Ground-state bootstrap of a loop of three Josephson junctions

Superconducting islands 1 and 2 and the ground, 0, are joined by the junctions 1–0 (area 0.5), 1–2 (area 0.75) and 2–0. A junction of the default area, 1, has capacitance C and Josephson energy 3, in units of e²/2C. A further capacitance C joins 1–2. H = 4nᵀc⁻¹n + V, where c is the capacitance matrix in units of C, nⱼ = −i ∂/∂φⱼ counts Cooper pairs, with no cut-off, and
  V = −1.5 cos φ₁ − 3 cos φ₂ − 2.25 cos(φ₁ − φ₂).
Bound the ground energy E₀ on both sides.

Bounds, including derived ones, are rounded outwards (lower ones down, upper ones up). Gaps and growth factors come from the printed numbers.

Here c = [2.25, −1.75; −1.75, 2.75], so the charging energy is 3.52n₁² + 4.48n₁n₂ + 2.88n₂². The ground state is invariant under (φ₁, φ₂) → (−φ₁, −φ₂). For an angle θ, write i[H, θ] = 2κm with [θ, m] = i, and V′ = i[m, V]. The stationarity of m sin tθ is the recursion 2κt⟨m cos tθ m⟩ = ⟨V′ sin tθ⟩ − ½κt³⟨cos tθ⟩. For instance, at t = 1:
  θ = φ₁: κ = 3.52, m = (11n₁ + 7n₂)/11, V′ = (33 sin φ₁ + 42 sin φ₂ + 18 sin(φ₁ − φ₂))/22
    ⟨m cos θ m⟩ = (825 − 1936⟨cos φ₁⟩ + 450⟨cos φ₂⟩ − 825⟨cos 2φ₁⟩ − 1050⟨cos(φ₁ + φ₂)⟩ + 1050⟨cos(φ₁ − φ₂)⟩ − 450⟨cos(2φ₁ − φ₂)⟩)/7744
  θ = φ₁ − φ₂: κ = 1.92, m = (2n₁ − n₂)/3, V′ = sin φ₁ − sin φ₂ + 2.25 sin(φ₁ − φ₂)
    ⟨m cos θ m⟩ = (225 + 100⟨cos φ₁⟩ + 100⟨cos φ₂⟩ − 192⟨cos(φ₁ − φ₂)⟩ − 100⟨cos(2φ₁ − φ₂)⟩ − 100⟨cos(φ₁ − 2φ₂)⟩ − 225⟨cos(2φ₁ − 2φ₂)⟩)/768
  θ = φ₂: κ = 2.88, m = (7n₁ + 9n₂)/9, V′ = (7 sin φ₁ + 18 sin φ₂ − 3 sin(φ₁ − φ₂))/6
    ⟨m cos θ m⟩ = (450 + 75⟨cos φ₁⟩ − 432⟨cos φ₂⟩ − 175⟨cos(φ₁ + φ₂)⟩ + 175⟨cos(φ₁ − φ₂)⟩ − 450⟨cos 2φ₂⟩ − 75⟨cos(φ₁ − 2φ₂)⟩)/1728

For a real periodic F, H is the local energy ε = (H exp F)/exp F plus a positive form in the operators ∂ⱼ − ∂ⱼF. Take
  F = 0.26 cos φ₁ + 0.54 cos φ₂ + 0.64 cos(φ₁ − φ₂)
  ∂₁F = −0.26 sin φ₁ − 0.64 sin(φ₁ − φ₂)
  ∂₂F = −0.54 sin φ₂ + 0.64 sin(φ₁ − φ₂)
  ε = −0.932096 − 0.805984 cos φ₁ − 1.657792 cos φ₂ + 0.118976 cos 2φ₁ + 0.314496 cos(φ₁ + φ₂) − 1.335696 cos(φ₁ − φ₂) + 0.419904 cos 2φ₂ + 0.212992 cos(2φ₁ − φ₂) + 0.221184 cos(φ₁ − 2φ₂) + 0.393216 cos(2φ₁ − 2φ₂)
A sum of squares proves ε ≥ −3.4, so E₀ ≥ −3.4. With more harmonics,
  F = 0.27 cos φ₁ + 0.69 cos φ₂ − 0.01 cos(φ₁ + φ₂) + 0.78 cos(φ₁ − φ₂) − 0.03 cos 2φ₂ − 0.04 cos(2φ₁ − 2φ₂)
  ε = −1.409824 − 0.85872 cos φ₁ − 1.147584 cos φ₂ + 0.12024 cos 2φ₁ + 0.338464 cos(φ₁ + φ₂) − 1.052976 cos(φ₁ − φ₂) + 0.344976 cos 2φ₂ − 0.015552 cos(2φ₁ + φ₂) + 0.304896 cos(2φ₁ − φ₂) − 0.071616 cos(φ₁ + 2φ₂) + 0.408384 cos(φ₁ − 2φ₂) − 0.119232 cos 3φ₂ + 0.000512 cos(3φ₁ − φ₂) + 0.000544 cos(2φ₁ + 2φ₂) + 0.276864 cos(2φ₁ − 2φ₂) + 0.003072 cos(φ₁ + 3φ₂) − 0.030464 cos(φ₁ − 3φ₂) + 0.005184 cos 4φ₂ − 0.027648 cos(3φ₁ − 2φ₂) − 0.035328 cos(2φ₁ − 3φ₂) − 0.119808 cos(3φ₁ − 3φ₂) + 0.003072 cos(2φ₁ − 4φ₂) + 0.006144 cos(4φ₁ − 4φ₂)
Now ε ≥ −3.21, so E₀ ≥ −3.21.

At level L, an operator O combines products of up to L of V's exponentials, and of up to L − 1 with one nⱼ. Every state has ⟨O†O⟩ ≥ 0, and the ground state is stationary and has ⟨O†[H, O]⟩ ≥ 0 too. The least and greatest ⟨H⟩ that they allow bound E₀, by exactly checked semidefinite duals. The gap is from the lower bound to the best trial energy, relative to the energy gained from V, −E₀ ≈ 2.92.

L | operators | lower, from ⟨O†O⟩ alone | lower | upper | gap | seconds
1 | 9 | −3.41 | −3.28 | none | 0.12 | 0.05
2 | 33 | −2.976 | −2.9309 | −1.88 | 0.0025 | 0.2
3 | 75 | −2.9331 | −2.923755 | −2.71 | 1.1×10⁻⁵ | 4

Trial states give E₀ ≤ −2.18 (a product state) and E₀ ≤ −2.923724 (all |nⱼ| ≤ 15). With constraints left out at level 2:

restriction | lower | distance from the best trial energy grows by
only multiples of one term's angle | −2.937 | ×1.9
⟨O†[H, O]⟩ ≥ 0 only at level 1, stationarity kept | −2.974 | ×7.0
no new operator uses φ₁ | −2.944 | ×2.8
no new operator uses φ₁ − φ₂ | −2.967 | ×6.0
no new operator uses φ₂ | −2.972 | ×6.7

The constraints bound other means too. The last two columns are uncertified.

mean of | certified at level 2, with ⟨H⟩ ≤ the trial energy | an optimum of ⟨O†O⟩ ≥ 0 at level 1 | product state
cos φ₁ | [0.596, 0.623] | 0.62 | 0.58
cos(φ₁ − φ₂) | [0.707, 0.727] | 0.72 | 0.40
cos φ₂ | [0.674, 0.699] | 0.70 | 0.70
n₁² | [0.389, 0.426] | 0.31 | 0.20
n₁n₂ | [−0.311, −0.281] | −0.23 | 0 within 10⁻⁴
n₂² | [0.523, 0.561] | 0.42 | 0.34

O = −0.1 sin φ₁ + 0.1 sin φ₂ − sin(φ₁ − φ₂) has zero mean, ⟨O[H, O]⟩ ≤ 1.439 and ⟨O²⟩ ≥ 0.423, so E₁ − E₀ ≤ 3.402 (diagonalization gives 2.996). With a flux phase of π/2 on junction 1–2 instead, level 2 and a trial state put E₀ in [−2.4253, −2.4207], higher by at least 0.498. With a flux phase of π on junction 1–2 instead, level 2 and a trial state put E₀ in [−1.6463, −1.6447], higher by at least 1.27. Second-order perturbation theory gives −3.200, which is provably too low. The harmonic approximation min V + ½Σω, with min V ≈ −6.75 and ω ≈ 3.53, 4.90, gives −2.535, which is provably too high.